What the relaxed density matrices get wrong

Example 1: the molecule ClH₃NP (SMILES PNCl), in 6-31G

The molecule ClH₃NP (SMILES PNCl). Its nuclei are fixed at these points, in Å:
P 0.019 −0.096 −1.501
N −0.128 0.729 −0.024
Cl 0.01 −0.185 1.475
H4 −1.03 −0.984 −1.254
H5 0.98 −1.074 −1.19
H6 0.491 1.53 0.057
We keep 20 electrons in 30 localized RHF/6-31G orbitals, and freeze 22 core electrons. Filled in Hartree–Fock: 1 = sp(P), 2 = σ(P–N), 3 = σ(P–H4), 4 = σ(P–H5), 5 = sp(N), 6 = σ(N–Cl), 7 = σ(N–H6), 8 = s(Cl), 9 = p(Cl), 10 = p′(Cl). Empty: 11 = σ*(P–N), 12 = σ*(P–H4), 13 = σ*(P–H5), 14 = σ*(N–Cl), 15 = σ*(N–H6). Outer (empty, and beyond the valence shells): 16–19 = s, px, py, pz on P; 20–23 = s, px, py, pz on N; 24–27 = s, px, py, pz on Cl; 28 = s on H4; 29 = s on H5; 30 = s on H6.

H is the Hamiltonian in these orbitals, defined by its integrals rounded to doubles, and E₀ is its lowest singlet energy, in this finite basis and not the continuum. Energies are in millihartree, measured from the Hartree–Fock energy, rounded to −856.22771 hartree. Hartree–Fock means the solution that our iterations reach, which need not be the lowest. Bounds are proved, rounding errors included, and other numbers are only computed. The bounds are rounded outwards, and the windows between them come from the printed numbers. A solve can stop short of its optimum, usually by under 0.1 millihartree, so two solves of the same program can differ slightly.

A lower bound L comes from a semidefinite program that writes H − L as a sum of squares, plus terms that vanish at this electron number and spin. The P, Q and G conditions supply the squares O†O in which O is a sum of terms a_p a_q (P), of terms a†_p a†_q (Q), or of terms a†_p a_q and a constant (G). The T2′ condition supplies (C + u)†(C + u) + (C + v)(C + v)†, whose three-body parts cancel. Here C is a sum of cubic terms a†_p a_q a_r, and u and v are sums of single annihilators. The T1 condition supplies C†C + CC† with C a sum of terms a_p a_q a_r. For a singlet, T1 and T2′ each split by the spin of C, into a doublet and a quartet part. The quartet part of T2′ has no u or v, so it is plain T2. The dual program minimizes the energy over one- and two-electron density matrices that give the vanishing terms a zero mean and no allowed square a negative one. No real state need have these relaxed density matrices. A square's mean is a quadratic form in its coefficients, so each condition says that this form's matrix has no negative eigenvalue. To write it, we normal-order the terms with respect to Hartree–Fock, and count distinct products of spin-orbital operators as orthonormal.

An upper bound comes from a trial state, for which we try two or more choices of orbitals and starting point, suggested by a rough solve with the whole T2′ doublet, and keep the most promising. Apart from the bound, we compute the state's second-order perturbation correction, from a random sample of its terms if there are too many to sum. After the rough solve, each solve starts near the trial state's density matrices or from an earlier solution, so a relaxed value that hardly affects the lower bound can stay too close to the trial state's.

A selected-CI trial state of about 1.8 million determinants in localized orbitals gives E₀ ≤ −243.2, and second-order perturbation theory would lower its energy by 2.7. In the tables of lower bounds, each row adds its own conditions to P, Q and G. T2′ there means its doublet part. Some rows restrict the index triples pqr of C, but not u and v. Occupied means filled in Hartree–Fock, and outer orbitals are the empty ones beyond the valence shells. Before the bound comes the lowest eigenvalue of the added matrix at the relaxed density matrices of P, Q and G, in thousandths. A negative eigenvalue is a violation, and any above −0.05 is shown as 0.
conditions | T2′ triples | lowest eigenvalue | E₀ ≥ | window
(a) P, Q and G alone | 0 | – | −328.8 | 85.6
(b) T2 quartet | – | −10.8 | −299.2 | 56.0
(c) T2′ with q and r occupied | 3000 | −22.8 | −298.1 | 54.9
(d) T2′ with at most one outer index | 13500 | −35.5 | −260.3 | 17.1
(e) T2′ in full | 27000 | −39.7 | −248.7 | 5.5

To see how each relaxation gets below the truth, we compare its density matrices with the trial state's, which are themselves only approximate. Write H as its Hartree–Fock energy plus the Fock operator and the repulsion, both normal-ordered with respect to Hartree–Fock. The class (pq|rs) holds the repulsion's terms that move one electron from q to p and another from s to r, and their adjoints, where f is a filled spin orbital and e an empty one. These are their means.
part of H | trial state | (a) | (b) | (c) | (d) | (e)
Fock operator | 291.1 | 446.4 | 415.8 | 440.9 | 345.0 | 313.8
(fe|fe), double excitations | −472.5 | −646.1 | −587.5 | −574.4 | −511.5 | −488.5
(fe|ef), exchange between a hole and a particle | 86.5 | 136.1 | 118.4 | 128.2 | 99.1 | 91.1
(ff|ee), attraction between a hole and a particle | −285.1 | −936.7 | −774.8 | −820.9 | −389.5 | −314.1
(ff|ff), scattering of two holes | 77.3 | 364.5 | 286.8 | 300.3 | 113.4 | 85.5
(ee|ee), scattering of two particles | 74.5 | 344.5 | 273.4 | 293.7 | 109.3 | 82.6
(ff|fe), a hole making a particle–hole pair | −5.6 | −25.7 | −19.6 | −26.1 | −12.7 | −7.4
(ee|fe), a particle making a particle–hole pair | −9.5 | −11.7 | −11.6 | −39.6 | −13.4 | −11.6
total, before rounding | −243.3 | −328.8 | −299.1 | −298.1 | −260.3 | −248.7

The Fock operator charges for moving electrons. These are the changes in occupation from Hartree–Fock, in thousandths, for some of the orbitals.
orbital | trial state | (a) | (b) | (c) | (d) | (e)
1 sp(P) | −30 | −61 | −57 | −64 | −41 | −35
2 σ(P–N) | −30 | −42 | −40 | −38 | −34 | −32
3 σ(P–H4) | −29 | −41 | −40 | −36 | −32 | −31
4 σ(P–H5) | −29 | −43 | −41 | −39 | −33 | −31
5 sp(N) | −28 | −70 | −60 | −102 | −49 | −32
6 σ(N–Cl) | −51 | −62 | −59 | −59 | −54 | −54
7 σ(N–H6) | −28 | −37 | −36 | −32 | −30 | −29
8 s(Cl) | −13 | −19 | −18 | −16 | −14 | −14
9 p(Cl) | −13 | −23 | −24 | −22 | −16 | −14
10 p′(Cl) | −13 | −29 | −27 | −37 | −21 | −14
11 σ*(P–N) | 34 | 60 | 57 | 68 | 41 | 38
12 σ*(P–H4) | 30 | 46 | 44 | 49 | 35 | 33
13 σ*(P–H5) | 33 | 50 | 48 | 54 | 38 | 36
14 σ*(N–Cl) | 58 | 93 | 91 | 105 | 71 | 64
15 σ*(N–H6) | 24 | 36 | 34 | 39 | 26 | 25
16 outer s(P) | 4.3 | 8.9 | 7.9 | 7.9 | 6.6 | 4.9
17 outer px(P) | 3.5 | 8.3 | 6.8 | 7.1 | 5.5 | 4.1
20 outer s(N) | 4.3 | 7.0 | 6.2 | 6.7 | 5.7 | 4.7
21 outer px(N) | 14 | 18 | 17 | 17 | 16 | 14
24 outer s(Cl) | 7 | 14 | 12 | 12 | 10 | 8
25 outer px(Cl) | 10 | 14 | 13 | 14 | 12 | 11
28 outer s(H4) | 2.5 | 3.9 | 4.0 | 4.0 | 3.5 | 2.7

Next we sort the amplitudes ⟨a†_a↑ a†_b↓ a_j↓ a_i↑⟩ of the double excitations by their size in the trial state. The entries are the sums of their squares, in thousandths.
size (leaving out those under 0.0003) | number | trial state | (a) | (b) | (c) | (d) | (e)
over 0.03 | 9 | 45.4 | 67.6 | 56.8 | 60.4 | 47.6 | 46.2
0.01 to 0.03 | 113 | 31.4 | 57.4 | 48.1 | 47.7 | 37.7 | 33.4
0.003 to 0.01 | 739 | 22.7 | 71.3 | 47.7 | 46.0 | 28.9 | 25.1
0.001 to 0.003 | 2246 | 6.77 | 39.6 | 22.9 | 16.8 | 9.98 | 8.28
0.0003 to 0.001 | 6243 | 1.98 | 25.9 | 13.1 | 6.92 | 3.56 | 2.75

Last, in each class, some of the single means that P, Q and G get most wrong. Each is of a†_p↑ a†_r↓ a_s↓ a_q↑, normal-ordered and in thousandths, and comes after its coefficient (pq|rs) in H.

Double excitations:
p,q,r,s | (pq|rs) | trial state | (a) | (b) | (c) | (d) | (e)
1,11,1,11: sp(P), σ*(P–N), sp(P), σ*(P–N) | 46 | −44.6 | −69.8 | −61.0 | −63.0 | −49.8 | −46.1
1,12,1,13: sp(P), σ*(P–H4), sp(P), σ*(P–H5) | −17 | 16.5 | 35.7 | 25.4 | 25.4 | 18.2 | 17.2
3,12,3,12: σ(P–H4), σ*(P–H4), σ(P–H4), σ*(P–H4) | 133 | −93.9 | −113.7 | −103.1 | −106.8 | −95.7 | −94.6
4,13,4,13: σ(P–H5), σ*(P–H5), σ(P–H5), σ*(P–H5) | 131 | −92.3 | −114.0 | −102.4 | −105.9 | −94.1 | −93.0
5,15,6,11: sp(N), σ*(N–H6), σ(N–Cl), σ*(P–N) | 8 | −4.3 | −23.1 | −13.8 | −10.3 | −5.4 | −4.8
7,15,7,15: σ(N–H6), σ*(N–H6), σ(N–H6), σ*(N–H6) | 169 | −77.4 | −97.1 | −87.0 | −91.0 | −79.1 | −78.0
10,24,10,24: p′(Cl), outer s(Cl), p′(Cl), outer s(Cl) | 28 | −16.9 | −36.2 | −25.2 | −21.6 | −19.4 | −17.5

Exchange between a hole and a particle:
p,q,r,s | (pq|rs) | trial state | (a) | (b) | (c) | (d) | (e)
1,14,11,2: sp(P), σ*(N–Cl), σ*(P–N), σ(P–N) | 16 | 1.6 | 4.4 | 2.7 | 3.8 | 2.1 | 1.7
1,14,14,1: sp(P), σ*(N–Cl), σ*(N–Cl), sp(P) | 8 | 1.1 | 4.7 | 4.4 | 5.1 | 1.8 | 1.7
2,11,13,5: σ(P–N), σ*(P–N), σ*(P–H5), sp(N) | −26 | −2.6 | −5.3 | −4.0 | −4.8 | −3.2 | −2.9
5,14,14,5: sp(N), σ*(N–Cl), σ*(N–Cl), sp(N) | 31 | −0.3 | −3.5 | −2.0 | −4.1 | −0.5 | −0.5

Attraction between a hole and a particle:
p,q,r,s | (pq|rs) | trial state | (a) | (b) | (c) | (d) | (e)
1,1,11,11: sp(P), sp(P), σ*(P–N), σ*(P–N) | 376 | −3.9 | −16.9 | −14.0 | −16.8 | −6.1 | −4.7
1,1,13,13: sp(P), sp(P), σ*(P–H5), σ*(P–H5) | 351 | −2.6 | −11.8 | −9.6 | −10.9 | −4.0 | −3.1
1,1,14,14: sp(P), sp(P), σ*(N–Cl), σ*(N–Cl) | 208 | −0.8 | −12.4 | −11.3 | −13.1 | −2.5 | −1.1
5,5,14,14: sp(N), sp(N), σ*(N–Cl), σ*(N–Cl) | 489 | −3.0 | −17.6 | −14.7 | −20.6 | −5.8 | −3.7

Scattering of two holes:
p,q,r,s | (pq|rs) | trial state | (a) | (b) | (c) | (d) | (e)
1,1,1,1: sp(P), sp(P), sp(P), sp(P) | 520 | 8.9 | 21.8 | 17.0 | 17.4 | 11.1 | 9.5
1,1,5,5: sp(P), sp(P), sp(N), sp(N) | 242 | 0.4 | 14.6 | 11.3 | 18.6 | 4.4 | 0.9

Scattering of two particles:
p,q,r,s | (pq|rs) | trial state | (a) | (b) | (c) | (d) | (e)
11,11,11,11: σ*(P–N), σ*(P–N), σ*(P–N), σ*(P–N) | 461 | 8.2 | 18.5 | 15.2 | 17.3 | 9.8 | 8.8
11,11,14,14: σ*(P–N), σ*(P–N), σ*(N–Cl), σ*(N–Cl) | 348 | 2.2 | 13.2 | 12.1 | 13.0 | 3.3 | 2.7
13,13,14,14: σ*(P–H5), σ*(P–H5), σ*(N–Cl), σ*(N–Cl) | 223 | 0.9 | 9.8 | 10.0 | 11.6 | 1.7 | 1.3
14,14,14,14: σ*(N–Cl), σ*(N–Cl), σ*(N–Cl), σ*(N–Cl) | 551 | 18.4 | 28.2 | 27.8 | 28.8 | 21.8 | 19.3

A hole making a particle–hole pair:
p,q,r,s | (pq|rs) | trial state | (a) | (b) | (c) | (d) | (e)
1,14,10,5: sp(P), σ*(N–Cl), p′(Cl), sp(N) | 0 | 0.1 | 2.8 | 0.7 | 1.6 | 0.6 | 0.1
1,6,14,6: sp(P), σ(N–Cl), σ*(N–Cl), σ(N–Cl) | −17 | −1.3 | −4.1 | −3.1 | −3.2 | −2.1 | −1.8
5,5,6,14: sp(N), sp(N), σ(N–Cl), σ*(N–Cl) | 163 | −0.5 | −2.9 | −2.0 | −5.0 | −1.5 | −0.6

A particle making a particle–hole pair:
p,q,r,s | (pq|rs) | trial state | (a) | (b) | (c) | (d) | (e)
1,11,14,11: sp(P), σ*(P–N), σ*(N–Cl), σ*(P–N) | 5 | 0.5 | 1.9 | 1.6 | 0.3 | 0.8 | 0.6
1,12,14,12: sp(P), σ*(P–H4), σ*(N–Cl), σ*(P–H4) | 3 | 0.4 | 1.7 | 1.1 | 1.2 | 0.6 | 0.4
1,13,14,13: sp(P), σ*(P–H5), σ*(N–Cl), σ*(P–H5) | 3 | 0.4 | 2.0 | 1.3 | 1.4 | 0.7 | 0.5
5,11,14,15: sp(N), σ*(P–N), σ*(N–Cl), σ*(N–H6) | 9 | −0.1 | −1.9 | −1.0 | −4.0 | −0.3 | −0.2

With P, Q and G alone, 14 of the 27 errors here that have a nonzero coefficient lower the energy. Over whole classes, that relaxation's errors are 155.3 in the Fock operator, −173.6 in the double excitations, 49.6 in the exchange, −651.6 + 287.2 + 270.0 = −94.4 in the attraction and scattering together, and −20.1 − 2.2 = −22.3 in the last two classes.

Example 2: cis-diazene with its H1–N2–N3–H4 dihedral at 70°, in 6-31G

The definitions and methods carry over from above, with every symbol now referring to this example.

cis-diazene (H₂N₂, SMILES [H]/N=N\[H], with its heavy atoms numbered from the left), turned about its N2–N3 bond so that the dihedral H1–N2–N3–H4 is 70° (from 0°). Its nuclei are fixed at these points, in Å:
H1 1.132 −0.472 0.655
N2 0.602 0.028 −0.094
N3 −0.602 −0.028 −0.094
H4 −1.132 0.472 0.655
We keep 12 electrons in 20 localized RHF/6-31G orbitals, and freeze 4 core electrons. Filled in Hartree–Fock: 1 = σ(H1–N2), 2 = sp(N2), 3 = σ(N2–N3), 4 = π(N2–N3), 5 = sp(N3), 6 = σ(N3–H4). Empty: 7 = σ*(H1–N2), 8 = σ*(N2–N3), 9 = π*(N2–N3), 10 = σ*(N3–H4). Outer (empty, and beyond the valence shells): 11 = s on H1; 12–15 = s, px, py, pz on N2; 16–19 = s, px, py, pz on N3; 20 = s on H4.

Energies are in millihartree, measured from the Hartree–Fock energy, rounded to −109.84893 hartree.

A selected-CI trial state of about 1.5 million determinants in localized orbitals gives E₀ ≤ −251.6, and second-order perturbation theory would lower its energy by 0.55.
conditions | T2′ triples | lowest eigenvalue | E₀ ≥ | window
(a) P, Q and G alone | 0 | – | −327.0 | 75.4
(b) T1 | – | −10.4 | −303.9 | 52.3
(c) T2′ with q or r occupied | 4080 | −21.7 | −268.8 | 17.2
(d) T2′ with no outer index | 1000 | −22.4 | −306.1 | 54.5
(e) T2′ in full | 8000 | −37.6 | −254.8 | 3.2

part of H | trial state | (a) | (b) | (c) | (d) | (e)
Fock operator | 317.7 | 523.9 | 472.6 | 404.1 | 461.0 | 339.7
(fe|fe), double excitations | −481.1 | −587.0 | −556.9 | −502.1 | −569.8 | −485.3
(fe|ef), exchange between a hole and a particle | 111.9 | 157.0 | 142.9 | 125.1 | 146.1 | 114.4
(ff|ee), attraction between a hole and a particle | −378.1 | −982.5 | −829.4 | −588.1 | −764.3 | −420.0
(ff|ff), scattering of two holes | 100.2 | 327.2 | 274.6 | 170.5 | 241.7 | 112.2
(ee|ee), scattering of two particles | 103.3 | 315.6 | 259.3 | 166.0 | 237.5 | 115.2
(ff|fe), a hole making a particle–hole pair | −3.4 | −39.9 | −31.3 | −17.4 | −23.1 | −6.3
(ee|fe), a particle making a particle–hole pair | −22.2 | −41.4 | −35.7 | −27.0 | −35.3 | −24.7
total, before rounding | −251.7 | −327.0 | −303.9 | −268.9 | −306.1 | −254.8
A total can fall slightly below its proved lower bound, as the relaxed density matrices aren't fully converged.

These are the changes in occupation from Hartree–Fock, in thousandths, for some of the orbitals.
orbital | trial state | (a) | (b) | (c) | (d) | (e)
1 σ(H1–N2) | −37 | −69 | −62 | −50 | −57 | −41
2 sp(N2) | −43 | −156 | −127 | −95 | −115 | −54
3 σ(N2–N3) | −26 | −31 | −31 | −26 | −29 | −27
4 π(N2–N3) | −116 | −129 | −131 | −123 | −130 | −120
6 σ(N3–H4) | −37 | −69 | −62 | −50 | −57 | −41
7 σ*(H1–N2) | 36 | 63 | 57 | 50 | 50 | 38
8 σ*(N2–N3) | 26 | 37 | 35 | 34 | 34 | 28
9 π*(N2–N3) | 146 | 343 | 297 | 233 | 266 | 168
10 σ*(N3–H4) | 36 | 63 | 57 | 50 | 50 | 38
11 outer s(H1) | 2.5 | 5.2 | 5.7 | 3.6 | 5.6 | 2.7
12 outer s(N2) | 6 | 10 | 9 | 7 | 10 | 6
13 outer px(N2) | 5.7 | 9.8 | 8.9 | 7.2 | 9.9 | 6.0

Next we sort the amplitudes ⟨a†_a↑ a†_b↓ a_j↓ a_i↑⟩ of the double excitations by their size in the trial state.
size (leaving out those under 0.0003) | number | trial state | (a) | (b) | (c) | (d) | (e)
over 0.03 | 10 | 67.5 | 92.7 | 86.4 | 72.7 | 84.7 | 70.3
0.01 to 0.03 | 133 | 34.5 | 61.6 | 55.5 | 40.5 | 53.5 | 36.7
0.003 to 0.01 | 553 | 14.7 | 38.5 | 31.7 | 19.1 | 34.0 | 16.1
0.001 to 0.003 | 1264 | 4.21 | 18.5 | 12.7 | 6.23 | 15.6 | 4.64
0.0003 to 0.001 | 2008 | 0.71 | 6.8 | 3.9 | 1.2 | 5.6 | 0.81

Last, in each class, some of the single means that P, Q and G get most wrong.

Double excitations:
p,q,r,s | (pq|rs) | trial state | (a) | (b) | (c) | (d) | (e)
1,7,1,7: σ(H1–N2), σ*(H1–N2), σ(H1–N2), σ*(H1–N2) | 171 | −85.9 | −105.8 | −96.6 | −90.3 | −92.6 | −86.4
2,7,2,8: sp(N2), σ*(H1–N2), sp(N2), σ*(N2–N3) | 20 | −10.6 | −29.5 | −20.2 | −15.2 | −15.5 | −11.0
2,9,2,9: sp(N2), π*(N2–N3), sp(N2), π*(N2–N3) | 41 | −54.8 | −77.6 | −74.2 | −62.9 | −77.2 | −59.3
2,9,5,9: sp(N2), π*(N2–N3), sp(N3), π*(N2–N3) | −8 | 53.9 | 96.6 | 91.1 | 68.2 | 86.5 | 62.2
3,8,3,8: σ(N2–N3), σ*(N2–N3), σ(N2–N3), σ*(N2–N3) | 181 | −51.7 | −68.2 | −62.7 | −55.1 | −57.7 | −52.4

Exchange between a hole and a particle:
p,q,r,s | (pq|rs) | trial state | (a) | (b) | (c) | (d) | (e)
1,9,9,5: σ(H1–N2), π*(N2–N3), π*(N2–N3), sp(N3) | −6 | 0.3 | 8.5 | 5.1 | 2.3 | 4.2 | 0.6
2,9,9,5: sp(N2), π*(N2–N3), π*(N2–N3), sp(N3) | −8 | 0.4 | −13.1 | −6.8 | −3.3 | −6.7 | 0.2
5,9,9,5: sp(N3), π*(N2–N3), π*(N2–N3), sp(N3) | 41 | 0.0 | 12.4 | 6.8 | 4.3 | 6.8 | 0.4
5,9,9,6: sp(N3), π*(N2–N3), π*(N2–N3), σ(N3–H4) | 20 | 0.2 | −6.3 | −3.3 | −1.8 | −3.3 | −0.1

Attraction between a hole and a particle:
p,q,r,s | (pq|rs) | trial state | (a) | (b) | (c) | (d) | (e)
1,1,9,9: σ(H1–N2), σ(H1–N2), π*(N2–N3), π*(N2–N3) | 462 | −4.0 | −14.7 | −14.7 | −10.0 | −11.4 | −4.9
2,4,9,9: sp(N2), π(N2–N3), π*(N2–N3), π*(N2–N3) | 1 | 7.0 | 17.6 | 17.0 | 12.4 | 14.8 | 8.2
2,5,9,9: sp(N2), sp(N3), π*(N2–N3), π*(N2–N3) | 1 | 8.0 | 29.5 | 26.1 | 18.5 | 22.2 | 11.5
5,5,9,9: sp(N3), sp(N3), π*(N2–N3), π*(N2–N3) | 507 | −10.1 | −41.0 | −36.8 | −24.5 | −31.0 | −13.7

Scattering of two holes:
p,q,r,s | (pq|rs) | trial state | (a) | (b) | (c) | (d) | (e)
2,2,2,2: sp(N2), sp(N2), sp(N2), sp(N2) | 780 | 8.8 | 20.5 | 19.9 | 12.8 | 17.5 | 9.8
2,2,4,4: sp(N2), sp(N2), π(N2–N3), π(N2–N3) | 468 | 3.0 | 14.6 | 10.9 | 8.1 | 10.2 | 4.1
2,2,5,5: sp(N2), sp(N2), sp(N3), sp(N3) | 318 | 4.4 | 28.7 | 22.9 | 15.7 | 22.7 | 6.7
2,2,6,6: sp(N2), sp(N2), σ(N3–H4), σ(N3–H4) | 280 | 1.3 | 13.3 | 10.3 | 5.6 | 8.5 | 2.1

Scattering of two particles:
p,q,r,s | (pq|rs) | trial state | (a) | (b) | (c) | (d) | (e)
9,9,9,9: π*(N2–N3), π*(N2–N3), π*(N2–N3), π*(N2–N3) | 591 | 58.2 | 108.6 | 105.3 | 86.1 | 97.4 | 66.4
9,9,10,10: π*(N2–N3), π*(N2–N3), σ*(N3–H4), σ*(N3–H4) | 428 | 3.7 | 15.4 | 13.9 | 9.8 | 10.0 | 4.6

A hole making a particle–hole pair:
p,q,r,s | (pq|rs) | trial state | (a) | (b) | (c) | (d) | (e)
2,5,9,4: sp(N2), sp(N3), π*(N2–N3), π(N2–N3) | 0 | −0.2 | −10.0 | −5.1 | −2.0 | −4.6 | 0.1
4,9,5,5: π(N2–N3), π*(N2–N3), sp(N3), sp(N3) | −153 | 0.7 | 10.2 | 5.8 | 4.6 | 5.7 | 1.7

A particle making a particle–hole pair:
p,q,r,s | (pq|rs) | trial state | (a) | (b) | (c) | (d) | (e)
2,9,7,9: sp(N2), π*(N2–N3), σ*(H1–N2), π*(N2–N3) | −9 | 1.8 | 6.3 | 4.7 | 3.1 | 4.3 | 2.4
4,18,9,18: π(N2–N3), outer py(N3), π*(N2–N3), outer py(N3) | −53 | 0.6 | 6.3 | 4.7 | 1.8 | 4.2 | 0.9

With P, Q and G alone, 12 of the 22 errors here that have a nonzero coefficient lower the energy. Over whole classes, that relaxation's errors are 206.2 in the Fock operator, −105.9 in the double excitations, 45.1 in the exchange, −604.4 + 227.0 + 212.3 = −165.1 in the attraction and scattering together, and −36.5 − 19.2 = −55.7 in the last two classes.